Extended Bose–Hubbard model on the face-centred cubic lattice at filling 1/2

Each site of the infinite face-centred cubic lattice holds any number of bosons, n = b†b. A site has 12 neighbours.
H = −Σ_⟨ij⟩ K_ij + 5 Σ_⟨ij⟩ n_i n_j + Σ u_i, with K_ij = b_i†b_j + h.c. and u = 50n(n − 1).
Bound e, the lowest energy per site at mean density ⟨n⟩ = 1/2.

Bounds and percentage ranges are rounded outwards (lower ends down, upper ends up), and the tail's coefficients down. Gaps and other percentages come from the printed numbers.

Anderson's bound writes H as a sum of overlapping cluster Hamiltonians h, each at least its lowest level. Single bonds need no chemical potential here. Each h conserves N = Σ n, so small N can be diagonalized (levels at or near the minimum are rounded down, to certified floors). For the tail of large N, h is bounded by a sum of one-site floors, since ±K_ij ≤ n_i + n_j, and n_i n_j ≥ 0.
A bond has h = −K₁₂ + 5n₁n₂ + (1/12)(u₁ + u₂). On |1, 1⟩, |2, 0⟩ (symmetrized) it is [5, −2; −2, 25/3]. For N = 0…2 the lowest levels are 0, −1.0001, 4.063. For whole n the floor is (25/6)n² − (31/6)n ≥ 8n − 29/3 on each end, so h ≥ 8N − 58/3, which is at least 4.6666 from N = 3 on. So e ≥ 6 × (−1.0001) ≥ −6.001.

For the star of bonds around a site, let h be 0.2u − 14.32n at the centre, plus the mean of 0.8u − 14.33n − 6K + 30n n_centre over its 12 neighbours. For N = 0…15 the lowest levels are 0, −14.545, −14.515, −13.798, −12.963, −12.186, −11.61, −11.376, −11.546, −12.053, −12.776, −13.627, −14.5524, −9.597, −4.37, 1, and none is below 6.453 from there to N = 19. For whole n the floor is 10n² − 30.32n ≥ 5n − 30.64 on the centre and (10/3)n² − 5.0275n ≥ 5n − 6.7217 on each of 12 tips, so h ≥ 5N − 111.31, which is at least −11.31 from N = 20 on. The stars add up to H with u replaced by u − 28.65n, so e ≥ 14.325 − 14.5524 ≥ −0.228.

Trial states bound e from above. The best Gutzwiller product of one-site states that was found has probabilities P(0), P(1), … ≈ 0.504, 0.492, 0.004, <0.001, … with |⟨b⟩| = 0.56. From its unrounded amplitudes, on-site energy 0.3809, neighbours' interaction 7.5 and hopping −3.7556 give e ≤ 4.126. Products of clusters of 2 sites, holding 1/12 of the bonds, give 4.061. Those of 3 sites, holding 1/6 of the bonds, give 4.003. Those of 4 sites, holding 1/4 of the bonds, give 3.950.

In the table, a cluster's bonds first have equal weights within a class, each with its share of its ends. Then each u, n, K_ij and n_i n_j gets its own weight. The chemical potential is optimized for every entry. Sectors up to the listed N are certified one by one, on symmetric states, which hold the lowest level by Perron–Frobenius. A 4-clique is four mutually bonded sites, and also counts as two triangles on one bond. Gaps from the reweighted bounds to 3.950 are relative to T = 3.71, the size of the hopping energy in the cluster product.
clusters | sites | N ≤ | states in the largest sector | e ≥ (equal) | e ≥ (reweighted) | gap | seconds
bonds | 2 | 24 | 13 | −6.001 | −6.001 | 268% | 0.09
triangles | 3 | 5 | 5 | 0.437 | 0.437 | 95% | 0.04
4-cliques | 4 | 6 | 9 | 0.510 | 0.510 | 93% | 0.05
two triangles on one bond | 4, 4, 4 | 6 | 30 | 0.190 | 0.510 | 93% | 0.3
stars | 13 | 27 | 12972 | −0.227 | −0.224 | 113% | 9

At the optimum the 4-site cluster has N = 2, and P(n) ≈ 0.505, 0.490, 0.005, <0.001, …, against 0.504, 0.492, 0.004, <0.001, … in the cluster product. Thus 0.510 ≤ e ≤ 3.950, and the Gutzwiller bound is too high by 4.7% to 98% of T.

With the hopping scaled by s, using reweighted 4-cliques:
s | e ≥ | Gutzwiller e ≤ | its largest |⟨b⟩|
1/4 | 3.964 | 5.001 | <0.01
1/2 | 2.864 | 5.001 | <0.01
3/4 | 1.710 | 5.001 | 0.01
5/4 | −0.729 | 3.164 | 0.57
3/2 | −2.001 | 2.156 | 0.59
2 | −4.621 | 0.015 | 0.61
As e is concave in s, the true hopping energy at s = 1 is at least (−4.621 − 3.95)/1 = −8.571 and at most (3.95 − 3.964)/0.75 < −0.018.